Branching on symmetry in a 2-RDM bound: 8 electrons in 6 orbitals of 1,2,4-triazole with its N4–H8 bond stretched to 2.50 Å

1,2,4-triazole (C₂H₃N₃, SMILES c1nc[nH]n1, with its heavy atoms numbered from the left), with its N4–H8 bond stretched from 1.01 to 2.50 Å. Bond lengths in Å: C1–N2, C3–N4 1.35; N4–N5 1.34; C1–N5 1.31. We keep 8 electrons in 6 localized RHF/6-31G* orbitals, and freeze the other 28. Filled in the mean field: 1 = σ(N4–N5), 2 = sp(N5), 3 = π(C3–N4), 4 = π(C1–N5). Empty: 5 = π*(N2–C1–N5), 6 = σ*(N4–N5).

H = Σ h_pq E_pq + ½ Σ (pq|rs)(E_pq E_rs − δ_qr E_ps), where E_pq = a_p†a_q + b_p†b_q, and a and b annihilate up and down electrons. Our bounds are for this finite model, defined by these rounded integrals, with h_pq = h_qp, (pq|rs) = (qp|rs) = (rs|pq) and all others zero. Repulsion integrals under 8 were replaced by their mean field. All energies are in millihartree.
h11 = −4521, h22 = −3785, h33 = −3208, h44 = −3275, h55 = −2641, h66 = −3488, h12 = −117, h16 = 219, h26 = 136, h34 = −361, h35 = −12, h45 = −579
(11|11) = 786, (11|22) = 489, (11|33) = 505, (11|44) = 439, (11|55) = 394, (11|66) = 726, (22|22) = 748, (22|33) = 301, (22|44) = 475, (22|55) = 420, (22|66) = 542, (33|33) = 544, (33|44) = 311, (33|55) = 302, (33|66) = 493, (44|44) = 483, (44|55) = 450, (44|66) = 456, (55|55) = 476, (55|66) = 413, (66|66) = 735
(12|12) = 25, (13|13) = 35, (14|14) = 22, (15|15) = 11, (16|16) = 184, (24|24) = 40, (25|25) = 34, (26|26) = 44, (34|34) = 20, (35|35) = 31, (36|36) = 22, (45|45) = 119, (46|46) = 17, (56|56) = 17
(11|26) = −53, (11|34) = 66, (11|35) = −18, (11|45) = 106, (22|12) = 22, (22|16) = −133, (22|26) = 12, (22|34) = 57, (22|35) = 38, (22|45) = 148, (33|12) = −10, (33|16) = 102, (33|26) = −36, (33|34) = 22, (33|35) = −64, (33|45) = 32, (44|16) = −88, (44|34) = 30, (44|35) = 41, (44|45) = 55, (55|16) = −66, (55|34) = 12, (55|35) = 40, (66|16) = −18, (66|26) = −37, (66|34) = 63, (66|35) = −15, (66|45) = 121
(12|16) = −21, (12|26) = −23, (12|45) = 14, (13|14) = 20, (13|24) = 9, (13|25) = 10, (13|36) = 21, (13|56) = −15, (14|15) = 13, (14|24) = 13, (14|25) = 13, (14|46) = −16, (14|56) = −17, (15|24) = 10, (15|25) = 10, (15|46) = −13, (15|56) = −11, (16|26) = −13, (16|34) = −13, (16|35) = −50, (16|45) = −51, (23|24) = 9, (23|25) = 8, (24|25) = 35, (24|46) = −9, (24|56) = −10, (25|46) = −10, (25|56) = −11, (26|35) = 8, (34|45) = 38, (46|56) = 15

We want a narrow window on the energy E of the lowest singlet. Does symmetry help more than further positivity conditions? The variational 2-RDM (two-electron reduced density matrix) lower bound, or bootstrap, is a semidefinite program. Its unknowns are the one- and two-body moments (expectation values), and it minimizes ⟨H⟩ under conditions that the true state meets. The moments that it finds, the minimizer, need not be those of any state. They can be taken real, and averaged over spin rotations and the changes of orbitals' signs that leave H unchanged. We start with the sum rules ⟨N⟩ = 8, ⟨E_pq N⟩ = 8⟨E_pq⟩ and ⟨S²⟩ = 0, and with ⟨O†O⟩ ≥ 0 for every O that removes two electrons (the P condition), adds two (Q) or moves one (G). Our plan from the start is to branch on a symmetry. In the first step we compare that with some cheap conditions, and then we set a target for the gap. At each later step we try further conditions, going on to larger ones, up to a limit, if none gains much. We shortlist them by their results, and from that list keep the cheapest that meets the target, or else the cheapest that gains at least nine tenths as much as the best.

For orbital 1, say, α1 = a1†a1, β1 = b1†b1, α1′ = 1 − α1, n1 = E11, m1 = 2 − n1, and z1, s1 and d1 project on zero, single and double occupation. A configuration lists the number of electrons in each orbital. The upper bound comes from a trial state, here the lowest singlet eigenvector, at −17265.086. Its main configurations, with their weights rounded down, are 222200 96.6%, 222020 1.8%, 022202 0.59%, 121211 0.26%, 122111 0.18%, 221120 0.07%. Numbers are computed in floating point unless they are called proved. Proved bounds are rounded outwards. Unproved energies and gains can be off by 1 in their last digit, as we round them so that they add up. Working uses the printed numbers, an expectation value given without working uses the unrounded moments, and a 0 may be a small number rounded.

Step 1. P, Q and G give −17266.779, which leaves a gap of 1.693. We show a few of the moments, rounded, in units of 10⁻⁴. We mostly pick ones that differ a lot from the trial state's, or that a test below depends on.
moment | meaning | trial state | minimizer
d6 | σ*(N4–N5) doubly occupied | 73 | 84
n5 | electrons in π*(N2–C1–N5) | 475 | 504
m4n6 | holes in π(C1–N5) times electrons in σ*(N4–N5) | 32 | 59
n5n6 | electrons in π*(N2–C1–N5) times electrons in σ*(N4–N5) | 60 | 117
E61² | a pair from σ(N4–N5) to σ*(N4–N5) | −1559 | −1635
E41E65 | electrons from σ(N4–N5) to π(C1–N5) and from π*(N2–C1–N5) to σ*(N4–N5) | 142 | 210
E51E64 | electrons from σ(N4–N5) to π*(N2–C1–N5) and from π(C1–N5) to σ*(N4–N5) | −47 | 224
Against the trial state, the minimizer changes the terms of H that move no electrons by +2.55. Among the others, it saves most on moving a pair from σ(N4–N5) to σ*(N4–N5) (−1.40), then two electrons from σ(N4–N5) and π(C1–N5) to π*(N2–C1–N5) and σ*(N4–N5) (−0.76), then a pair from π(C1–N5) to π*(N2–C1–N5) (−0.56).
With K = n5 + n6 electrons excited, ⟨K(K − 1)⟩/⟨K⟩ would be 1 for double excitations alone. It is 1.01 in the trial state and 1.17 in the minimizer, whose excitations come in larger bunches.

To find the numbered tests, we scan thousands of simple inequalities at the minimizer, and pick a few that it breaks, favouring short ones with a large estimated gain. For contrast, we sometimes add one that it meets.

Erdahl's T2 condition is ⟨O†O + OO†⟩ ≥ 0 for any sum O of products of a creator followed by two annihilators. The three-body terms cancel.
(1) This tests the amplitude for moving two electrons from σ(N4–N5) and π*(N2–C1–N5) to π(C1–N5) and σ*(N4–N5) with the T2 operators u = b6†a1a6, v = b1†a1a2 and w = b5†a4a6, writing (u,v) for ⟨u†v + vu†⟩.
(u,u) = ⟨α1α6β6′ + α1′α6′β6⟩ = ⟨α6 − α1′α6 + α1′β6 − α6β6⟩ = 105 − 92 + 74 − 84 = 3
(v,v) = ⟨α1β1′α2 + α1′β1α2′⟩ = ⟨β1′ − α1′β1′ + α1′α2′ − β1′α2′⟩ = 92 − 68 + 4 − 3 = 25
(w,w) = ⟨α4β5′α6 + α4′β5α6′⟩ = ⟨α6 + α4′β5 − α4′α6 − β5α6⟩ = 105 + 206 − 13 − 32 = 266
(u,v) = ⟨−a2†b6†b1a6⟩ = 7
(u,w) = ⟨−a4†b6†b5a1⟩ = −44
(v,w) = 0
For O = 7u − 2v + w, (O,O) = 49(3) + 4(25) + 266 − 28(7) + 14(−44) − 4(0) = −299, which is impossible. The trial state gives 125. Mixing in 299/424 ≈ 71% of the trial state would repair it, so alone it can close at most that much of the gap.

T1 is like T2, but for products of three annihilators. Braces limit O to some orbitals. Three sets in braces give the orbitals for each of O's three factors. Doublet or quartet limits O to that spin.
A condition's cost is its number of Lagrange multipliers: one for an equation or inequality, and r(r + 1)/2 for each spin block with r rows, which makes 2034 for P, Q and G. Its least eigenvalue is that of its matrix at the current minimizer, in the moments' units, with a row for each distinct product of operators. Its gain is the rise in the bound when we add it and solve again.
To search for good orbitals for a type of condition, we estimate the gains of many choices, solve with up to three of the most promising, and list the best. Other candidates may just take the orbitals of a numbered test. In all we solve with 11 conditions, and list 5.
condition | cost | least eigenvalue | gain
(1) alone | 1 | – | 0.168
T1 on {1,2,6} | 37 | −3.3 | 0.056
T2 on {4,5}†{1,2}{1,6} | 126 | −9.6 | 0.197
quartet T2 on {1,4,5,6} | 300 | −6.2 | 0.188
T2 on {1,5,6}†{1,4}{2,6} | 378 | −5.3 | 0.172

Now consider symmetry. Every term of H changes the number of electrons in {1,2,6} by an even amount, so an eigenstate can be taken to have a definite parity there, which is that of the number of singly occupied orbitals.
{1,2,6} is even in the trial state, which requires four inequalities. The minimizer does worst on −s1 + s2 + s6 ≥ 0, with ⟨−s1 + s2 + s6⟩ = −48 + 7 + 43 = 2, which passes this test.

We can ask that a few orbitals have a positive reduced density matrix, with only the electron numbers and spins that the other orbitals can complete. Its higher moments are new unknowns, shared with any other condition on those orbitals.
We can add the density matrix of such a set with both parities, or branch: solve once with only its even states and once with only its odd ones, and take the lower of the two bounds.
orbitals | both parities | even | odd | gain
{1,2,6} | −17266.578 | −17266.497 | −16834.759 | 0.282
As planned, we branch on {1,2,6}, which gains more than the best of the conditions above, though we put a low cap on their cost. The density matrix with both parities already gives 0.201 of that gain. Adding all of T1 instead would gain 0.654 at a cost of 2695. The odd branch is already above the trial state, so only the even one needs more work, and its gap is 1.411. We set a target of 0.2. From now on, a density matrix keeps only the states that can occur in that branch.

Step 2. The unit is now 10⁻⁵.
moment | meaning | trial state | minimizer
d6 | σ*(N4–N5) doubly occupied | 726 | 837
m1n6 | holes in σ(N4–N5) times electrons in σ*(N4–N5) | 2995 | 3279
m4n6 | holes in π(C1–N5) times electrons in σ*(N4–N5) | 317 | 595
n5n6 | electrons in π*(N2–C1–N5) times electrons in σ*(N4–N5) | 603 | 1160
E61² | a pair from σ(N4–N5) to σ*(N4–N5) | −15586 | −16412
⟨K(K − 1)⟩/⟨K⟩ is 1.18, against 1.01 in the trial state.

The negative eigenvalues of the whole T1 matrix, over spin orbitals, add up to −1059 in those units, with most weight on products of the orbitals 355 (11%), 455 (11%), 156 (10%) and 456 (10%). Those of T2 add up to −10744, led by 5†16 (5%), 4†45 (4%), 6†16 (4%) and 4†46 (3%).

(2) This tests the amplitude for moving two electrons from σ(N4–N5) and π*(N2–C1–N5) to π(C1–N5) and σ*(N4–N5) with the T2 operators u = b6†a1a6, v = b5†a4a6 and w = b6†a4a5.
(u,u) = ⟨α1α6β6′ + α1′α6′β6⟩ = ⟨α6 − α1′α6 + α1′β6 − α6β6⟩ = 1040 − 911 + 729 − 837 = 21
(v,v) = ⟨α4β5′α6 + α4′β5α6′⟩ = ⟨α6 + α4′β5 − α4′α6 − β5α6⟩ = 1040 + 2037 − 129 − 308 = 2640
(w,w) = ⟨α4α5β6′ + α4′α5′β6⟩ = ⟨α5 − α4′α5 + α4′β6 − α5β6⟩ = 2497 − 2129 + 168 − 308 = 228
(u,v) = ⟨−a4†b6†b5a1⟩ = −370
(u,w) = ⟨a1†a6†a5a4⟩ = 2
(v,w) = ⟨−a6†b6†b5a5⟩ = −265
For O = 8u + v + w, (O,O) = 64(21) + 2640 + 228 + 16(−370) + 16(2) + 2(−265) = −2206, which is impossible. The trial state gives 2538. So alone it can close at most 2206/4744 ≈ 47% of the gap.

(3) X = α1′ + α2′ + β3′ − α6 takes integer values, so X(X − 1) ≥ 0.
⟨½X(X − 1)⟩ = ⟨α6 + α1′α2′ + α1′β3′ − α1′α6 + α2′β3′ − α2′α6 − β3′α6⟩ = 1040 + 28 + 62 − 911 + 32 − 142 − 124 = −15, which is impossible. The trial state gives 26.2. So alone it can close at most 15/41.2 ≈ 36% of the gap.

T2′ extends T2 by letting each of its two squares add its own single annihilators, on any of the same orbitals, to O.
We solve with 26 conditions, and list 12.
condition | cost | least eigenvalue | gain
(3) alone | 1 | – | 0.015
(2) alone | 1 | – | 0.073
T1 on {1,2,3} | 37 | 98613 | 0.000
quartet T1 on {1,2,3,4,5} | 55 | 65 | 0.000
T2 on {4,5}†{1,2}{1,6} | 126 | −81 | 0.152
T2′ on {5,6}†{6}{1,2,4} | 274 | −39 | 0.137
T2 on {1,6}†{1,6}{3,4,5} | 378 | −105 | 0.207
T2 on {3,4,5} | 423 | −31 | 0.063
T2′ on {1,2,6}†{1,6}{4,5} | 673 | −116 | 0.265
T2 on {1,2,6}†{4,5}{1,2,6} | 837 | −118 | 0.431
T1 on {1,2,4,5,6} | 875 | −59 | 0.115
T1 on {4,5}{2,3,4,5}{1,2,3,5,6} | 1008 | −56 | 0.113
We keep T2 on {1,2,6}†{4,5}{1,2,6}, and the gap falls to 0.980.

Step 3. The unit is now 10⁻⁴.
moment | meaning | trial state | minimizer
m3 | holes in π(C3–N4) | 53 | 65
m1n6 | holes in σ(N4–N5) times electrons in σ*(N4–N5) | 299 | 318
n5n6 | electrons in π*(N2–C1–N5) times electrons in σ*(N4–N5) | 60 | 108
E61² | a pair from σ(N4–N5) to σ*(N4–N5) | −1559 | −1603
E61E54 | electrons from σ(N4–N5) to σ*(N4–N5) and from π(C1–N5) to π*(N2–C1–N5) | 765 | 805

The negative eigenvalues of T1 add up to −69, led by 455 (18%), 355 (15%), 166 (9%) and 266 (9%). Those of T2 add up to −772, led by 5†16 (6%), 1†45 (3%), 4†45 (3%) and 3†45 (3%).

(4) This tests the amplitude for moving an electron from σ(N4–N5) to sp(N5) with the T2 operators u = b5†a1a6, v = b3†a1a6, w = b5†a2a6 and x = b6†a1a5.
(u,u) = ⟨α1β5′α6 + α1′β5α6′⟩ = ⟨α6 + α1′β5 − α1′α6 − β5α6⟩ = 3
(v,v) = ⟨α1β3′α6 + α1′β3α6′⟩ = ⟨α1′ − α1′β3′ − α1′α6 + β3′α6⟩ = 8
(w,w) = ⟨α2β5′α6 + α2′β5α6′⟩ = ⟨α6 + α2′β5 − α2′α6 − β5α6⟩ = 70
(x,x) = ⟨α1α5β6′ + α1′α5′β6⟩ = ⟨α5 − α1′α5 + α1′β6 − α5β6⟩ = 270
(u,v) = ⟨b5†b3α1′ − b5†b3α6⟩ = −4
(u,w) = ⟨−a2†a1β5 + a2†a1α6⟩ = 18
(u,x) = ⟨−a6†b6†b5a5⟩ = −27
(v,w) = ⟨−a1†b5†b3a2⟩ = 0
(v,x) = ⟨−a6†b6†b3a5⟩ = 4
(w,x) = 0
For O = 12u + 4v − 3w + x, (O,O) = 144(3) + 16(8) + 9(70) + 270 + 96(−4) − 72(18) + 24(−27) − 24(0) + 8(4) − 6(0) = −836, which is impossible. The trial state gives 807. So alone it can close at most 836/1643 ≈ 51% of the gap.

A triangle inequality says that the probabilities of an occupation pattern on three spin orbitals and of its opposite have a nonnegative sum.
We solve with 16 conditions, and list 10.
condition | cost | least eigenvalue | gain
(4) alone | 1 | – | 0.079
(4) with any coefficients | 10 | −4.9 | 0.079
quartet T1 | 210 | 1.8 | 0.000
T2′ on {2,3,4,5}†{5}{2,3} | 336 | −2.8 | 0.048
T2 on {3,4,5} | 423 | −2.9 | 0.063
all triangle inequalities | 440 | 2.0 | 0.000
T2 on {1,2,3,5,6}†{4,5}{3,4,5} | 940 | −6.0 | 0.154
T1 on {1,6}{1,2,3,6}{2,3,4,5,6} | 1008 | −3.0 | 0.043
T2′ on {1,2,3,4,5,6}†{1,4,6}{1,4,6} | 2382 | −2.0 | 0.030
all of T1 | 2695 | −8.1 | 0.365
We keep all of T1, and the gap falls to 0.615.

Step 4. The unit is now 10⁻⁵.
moment | meaning | trial state | minimizer
m2m3 | holes in sp(N5) times holes in π(C3–N4) | 32 | 168
n5n6 | electrons in π*(N2–C1–N5) times electrons in σ*(N4–N5) | 603 | 900
E32² | a pair from sp(N5) to π(C3–N4) | 140 | 174
E61² | a pair from σ(N4–N5) to σ*(N4–N5) | −15586 | −15863
E61E54 | electrons from σ(N4–N5) to σ*(N4–N5) and from π(C1–N5) to π*(N2–C1–N5) | 7649 | 7973
Against the trial state, the minimizer changes the terms of H that move no electrons by +1.44. Among the others, it saves most on moving a pair from σ(N4–N5) to σ*(N4–N5) (−0.51), then two electrons from σ(N4–N5) and π(C1–N5) to π*(N2–C1–N5) and σ*(N4–N5) (−0.38), then a pair from π(C3–N4) to π*(N2–C1–N5) (−0.24).

The negative eigenvalues of T2 add up to −3545, led by 2†35 (3%), 3†25 (3%), 1†45 (3%) and 4†45 (3%).

(5) An orbital that is empty or doubly occupied acts as a spin ½ (Anderson's pseudospin), which adding a pair flips. W = ¼[(n2 − 1)(n3 − 1) + (E23² + E32²)] is a product of the pseudospins of sp(N5) and π(C3–N4). It is ¼ or −¾ if neither is singly occupied, and otherwise 0. So W ≤ ¼(1 − s3).
⟨¼(1 − s3) − W⟩ = ⟨¼ m2 + ½ z3 − ¼ m2m3 − ½ E32²⟩ = ¼(351) + ½(95) − ¼(168) − ½(174) = 6.25, so it holds. The trial state gives 26.1.

(6) This tests the amplitude for moving a pair from sp(N5) to π(C3–N4) with the T2 operators u = b2†a3a5, v = b3†a2a5, w = b5†a2a5 and x = b3†a2a4.
(u,u) = ⟨β2′α3α5 + β2α3′α5′⟩ = ⟨α3′ − β2′α3′ + β2′α5 − α3′α5⟩ = 53
(v,v) = ⟨α2β3′α5 + α2′β3α5′⟩ = ⟨α2′ − α2′β3′ − α2′α5 + β3′α5⟩ = 152
(w,w) = ⟨α2α5β5′ + α2′α5′β5⟩ = ⟨α5 − α2′α5 + α2′β5 − α5β5⟩ = 289
(x,x) = ⟨α2β3′α4 + α2′β3α4′⟩ = ⟨β3′ − α2′β3′ + α2′α4′ − β3′α4′⟩ = 228
(u,v) = ⟨−a3†b3†b2a2⟩ = −87
(u,w) = ⟨−a3†b5†b2a2⟩ = −15
(u,x) = 0
(v,w) = ⟨b5†b3α2′ − b5†b3α5⟩ = 117
(v,x) = ⟨−a5†a4α2′ + a5†a4β3′⟩ = 35
(w,x) = ⟨−a4†b5†b3a5⟩ = −86
For O = 8u + 7v − 3w − 2x, (O,O) = 64(53) + 49(152) + 9(289) + 4(228) + 112(−87) − 48(−15) − 32(0) − 42(117) − 28(35) + 12(−86) = −1597, which is impossible. The trial state gives 2877. So alone it can close at most 1597/4474 ≈ 36% of the gap.

A density matrix has a row for each allowed state. Higher moments are chosen to make the least eigenvalue as large as possible, even where kept conditions share them.
We solve with 9 conditions, and list 7.
condition | cost | least eigenvalue | gain
(6) alone | 1 | – | 0.007
density matrix of {2,3} | 15 | 3.0 | 0.000
T2 on {2,3,5}†{2,3}{4,5} | 378 | −19 | 0.020
all triangle inequalities | 440 | 5.1 | 0.000
density matrices of {1,2,3,5} and {2,3,4,5} | 523 | −3.6 | 0.248
T2′ on {2,3,4,5}†{3,4,5}{2,3,4,5} | 2646 | −24 | 0.036
T2 on {1,2,3,4,5}†{3,4,5}{2,3,5,6} | 6085 | −32 | 0.126
We keep the density matrices of {1,2,3,5} and {2,3,4,5}, and the gap falls to 0.367.

Step 5. The unit is now 10⁻⁴.
moment | meaning | trial state | minimizer
n5 | electrons in π*(N2–C1–N5) | 475 | 482
n6 | electrons in σ*(N4–N5) | 197 | 203
n5n6 | electrons in π*(N2–C1–N5) times electrons in σ*(N4–N5) | 60 | 71
E61² | a pair from σ(N4–N5) to σ*(N4–N5) | −1559 | −1581
E61E54 | electrons from σ(N4–N5) to σ*(N4–N5) and from π(C1–N5) to π*(N2–C1–N5) | 765 | 783

The whole T1 matrix has hardly any negative part. The negative eigenvalues of T2 add up to −102, led by 5†56 (4%), 1†36 (4%), 1†16 (4%) and 4†45 (3%).

We solve with 8 conditions, and list 7.
condition | cost | least eigenvalue | gain
density matrix of {1,2,3,6} | 159 | −0.06 | 0.039
quartet T1 | 210 | 0.74 | 0.000
all triangle inequalities | 440 | 1.1 | 0.000
quartet T2 on {1,3,4,5,6}†{1,3,4,5,6}{2,3,4,5,6} | 2850 | −1.4 | 0.071
T2 on {1,2,3,4,5}†{3,4,5}{2,3,5,6} | 6085 | −0.35 | 0.001
T2′ on {1,2,4,5,6} | 10455 | −1.3 | 0.053
all of T2′ | 30201 | −5.7 | 0.335
The last addition has cut the gain of T2 on {1,2,3,4,5}†{3,4,5}{2,3,5,6} from 0.126 to 0.001. We keep all of T2′, and the gap falls to 0.032.

That meets the target. Without branching, the same additions and the density matrix of {1,2,6} with both parities would leave 0.034. For comparison, the even branch would leave 0.928 with all of T1 at a cost of 2695, or 0.034 with all of T2′ at a cost of 30201.

For the conditions that we kept, the Lagrange multipliers write H as a constant plus terms with nonnegative expectation values (a sum-of-squares certificate, too long to print). Rounding them and the trial state, checking in exact arithmetic and rounding the result outwards proves that the odd branch is at least −16834.760, and that −17265.119 ≤ E ≤ −17265.086.
Evaluating the certificate in the trial state shows where the remaining gap is, rounded so as to add up: 0.001 in Q, 0.001 in the density matrices of {1,2,3,5} and {2,3,4,5} and 0.030 in all of T2′. The other conditions have under 0.001 each.